Lattice gas on the square-kagome lattice, with a hard core, V₅, V₆, ε_A and ε_B

The infinite square-kagome lattice has sites (−1,−1), (1,−1), (−1,1), (1,1) of type A and (3,0), (0,3) of type B, repeated with periods (6,0) and (0,6), with metric R² = x² + y². Each site has an occupation n = 0 or 1, and H = Σ V nᵢnⱼ, counting each pair once, with couplings labelled by symmetry class. No two particles may form a pair of class 1, 2, 3 or 4. A particle also costs ε_A on type A and ε_B on type B.

class | R² | example | pairs per site
1 | 4 | (−1,1) to (1,1), A–A | 2/3
2 | 5 | (1,1) to (3,0), A–B | 4/3
3 | 8 | (−1,−1) to (1,1), A–A | 1/3
4 | 16 | (1,1) to (5,1), A–A | 2/3
5 | 17 | (1,1) to (−3,0), A–B | 4/3
6 | 18 | (3,0) to (0,3), B–B | 2/3

Bound the least energy per site E₀ at each density θ from 0 to close packing, for (V₅, V₆, ε_A, ε_B) = (6, 5, 0, 0), (8, 5, 0, 3), (4, 2, 0, 1) and (5, 3, 1, 0).

With spatial averages θ = ⟨n⟩ and P = ⟨nᵢnⱼ⟩, the energy per site is E = (4/3)V₅P₅ + (2/3)V₆P₆ + (2/3)ε_A θ_A + (1/3)ε_B θ_B. An inequality that holds in every state of a small cluster can be averaged over all the cluster's symmetry images. That makes it a linear constraint on these moments in any configuration, periodic or not. Below, a, b, c, … are the values on a cluster's sites, in order, and brackets give the classes of their pairs. Coexisting domains of two structures attain the chord between their points (θ, E). Kanamori's method proves a chord to be E₀ by writing E minus the chord as a sum of nonnegative terms. Overall θ = (2θ_A + θ_B)/3.

For (6, 5, 0, 0), E = 8P₅ + (10/3)P₆. A search of periodic cells suggests these structures, with moments (θ_A, θ_B, P₅, P₆):
I: the empty lattice; (0, 0, 0, 0); θ = 0, E = 0
II: particles only where y ≡ 0 mod 2 (6-site cell); (0, 1/2, 0, 0); θ = 1/6, E = 0
III: particles only at (1,−1), (−3,0), (5,1), with periods (6,6), (6,−6) (12-site cell); (1/4, 1/4, 1/8, 0); θ = 1/4, E = 1
IV: particles only where x − y ≡ 2, 4, 9 mod 12 (12-site cell); (1/4, 1/2, 1/4, 1/4); θ = 1/3, E = 17/6

Chord I–II is exact, as E = 8P₅ + (10/3)P₆ ≥ 0.
On the 6-site cluster a (−1,−1), b (1,−1), c (3,0), d (−1,1), e (1,1), f (0,3) [types AABAAB; ab, ad, ae, bc, bd, be, ce, de, df, ef excluded; ac, af, bf, cd in class 5; cf in 6], the integer N = a+b+c+d+e+f has ⟨N⟩ = 4θ_A + 2θ_B and ⟨N²⟩ = 4θ_A + 2θ_B + 8P₅ + 2P₆, so (N−1)(N−2) ≥ 0 gives L₁ = 1 − 4θ_A − 2θ_B + 4P₅ + P₆ ≥ 0.
Chord II–III is exact, as E − (12θ − 2) = 2L₁ + (4/3)P₆ ≥ 0.
On the triangle a (1,−1), b (−3,0), c (1,1) [types ABA; ac excluded; ab, bc in 5], (a−b+c)(a−b+c−1) ≥ 0 gives L₂ = θ_B − 2P₅ ≥ 0.
On a (−1,−1), b (1,−1), c (3,0), d (−1,1), e (1,1) [types AABAA; ab, ad, ae, bc, bd, be, ce, de excluded; ac, cd in 5], N = a+b+c+d+e has ⟨N⟩ = 4θ_A + θ_B and ⟨N²⟩ = 4θ_A + θ_B + 4P₅, so (N−1)(N−2) ≥ 0 gives L₃ = 1 − 4θ_A − θ_B + 2P₅ ≥ 0.
On a (1,−1), b (3,0), c (−1,1), d (1,1), e (0,3) [types ABAAB; ab, ac, ad, bd, cd, ce, de excluded; ae, bc in 5; be in 6], N = a+b+c+d+e has ⟨N⟩ = 3θ_A + 2θ_B and ⟨N²⟩ = 3θ_A + 2θ_B + 4P₅ + 2P₆, so (N−1)(N−2) ≥ 0 gives L₄ = 1 − 3θ_A − 2θ_B + 2P₅ + P₆ ≥ 0.
Chord III–IV is exact, as E − (22θ − 9/2) = (1/2)L₂ + (7/6)L₃ + (10/3)L₄ ≥ 0.
On (−3,0), (1,1) [types BA; in class 5], L₅ = ⟨b(1−a)⟩ = θ_A − P₅ ≥ 0.
Also 1/3 − θ = (1/3)L₃ + (2/3)L₅, so IV is close-packed.

So at chemical potential μ the ground state has θ = 1/6 for 0 < μ < 12 and θ = 1/4 for 12 < μ < 22. A linear program at fixed θ also bounds E₀, starting from the range that the one-site moments leave each term alone (Fréchet's inequalities). The table gives its bound at the θ of II, III and IV as larger clusters are admitted, and the worst gap there, relative to |E| = 17/6 of IV.

θ | 1/6 | 1/4 | 1/3 | gap
each term alone (Fréchet) | 0 | 0 | 0 | 100%
plus L on ≤ 3 sites | 0 | 0 | 0 | 100%
plus L on ≤ 5 sites | 0 | 1 | 17/6 | 0
plus L on ≤ 6 sites | 0 | 1 | 17/6 | 0

For (8, 5, 0, 3), E = θ_B + (32/3)P₅ + (10/3)P₆. The candidates are:
I: θ = 0, E = 0
V: particles only where x + y ≡ 1 mod 3 (6-site cell); (1/4, 0, 0, 0); θ = 1/6, E = 0
III: θ = 1/4, E = 19/12
IV: θ = 1/3, E = 4

Chord I–V is exact, as E = θ_B + (32/3)P₅ + (10/3)P₆ ≥ 0.
Chord V–III is exact, as E − (19θ − 19/6) = (13/6)L₁ + L₃ + (7/6)P₆ ≥ 0.
Chord III–IV is exact, as E − (29θ − 17/3) = (1/3)L₂ + (7/3)L₃ + (10/3)L₄ ≥ 0.
So θ = 1/6 for 0 < μ < 19 and θ = 1/4 for 19 < μ < 29. At θ = 1/3 the linear program's bound, with Fréchet's inequalities always kept, drops from 4 to 35/9 without L₂, 29/9 without L₃ and 19/6 without L₄. No other single L matters there.

For (4, 2, 0, 1), E = (1/3)θ_B + (16/3)P₅ + (4/3)P₆. The candidates are:
I: θ = 0, E = 0
V: θ = 1/6, E = 0
III: θ = 1/4, E = 3/4
VI: vacancies on type A and particles on type B; (0, 1, 0, 1); θ = 1/3, E = 5/3

Chord I–V is exact, as E = (1/3)θ_B + (16/3)P₅ + (4/3)P₆ ≥ 0.
Chord V–III is exact, as E − (9θ − 3/2) = (7/6)L₁ + (1/3)L₃ + (1/6)P₆ ≥ 0.
Chord III–VI is exact, as E − (11θ − 2) = (2/3)L₁ + (2/3)L₃ + (2/3)L₄ ≥ 0.
So θ = 1/6 for 0 < μ < 9 and θ = 1/4 for 9 < μ < 11. At θ = 1/3 the linear program's bound drops from 5/3 to 13/9 without L₃ and 3/2 without L₄. No other single L matters there.

For (5, 3, 1, 0), E = (2/3)θ_A + (20/3)P₅ + 2P₆. The candidates are:
I: θ = 0, E = 0
II: θ = 1/6, E = 0
VI: θ = 1/3, E = 2

Chord I–II is exact, as E = (2/3)θ_A + (20/3)P₅ + 2P₆ ≥ 0.
Chord II–VI is exact, as E − (12θ − 2) = (4/3)L₁ + (2/3)L₄ ≥ 0.
So θ = 1/6 for 0 < μ < 12. At θ = 1/3 the linear program's bound drops from 2 to 11/6 without L₄. No other single L matters there.

The searches whose results were kept took 0.01 s, with candidate clusters and inequalities already listed.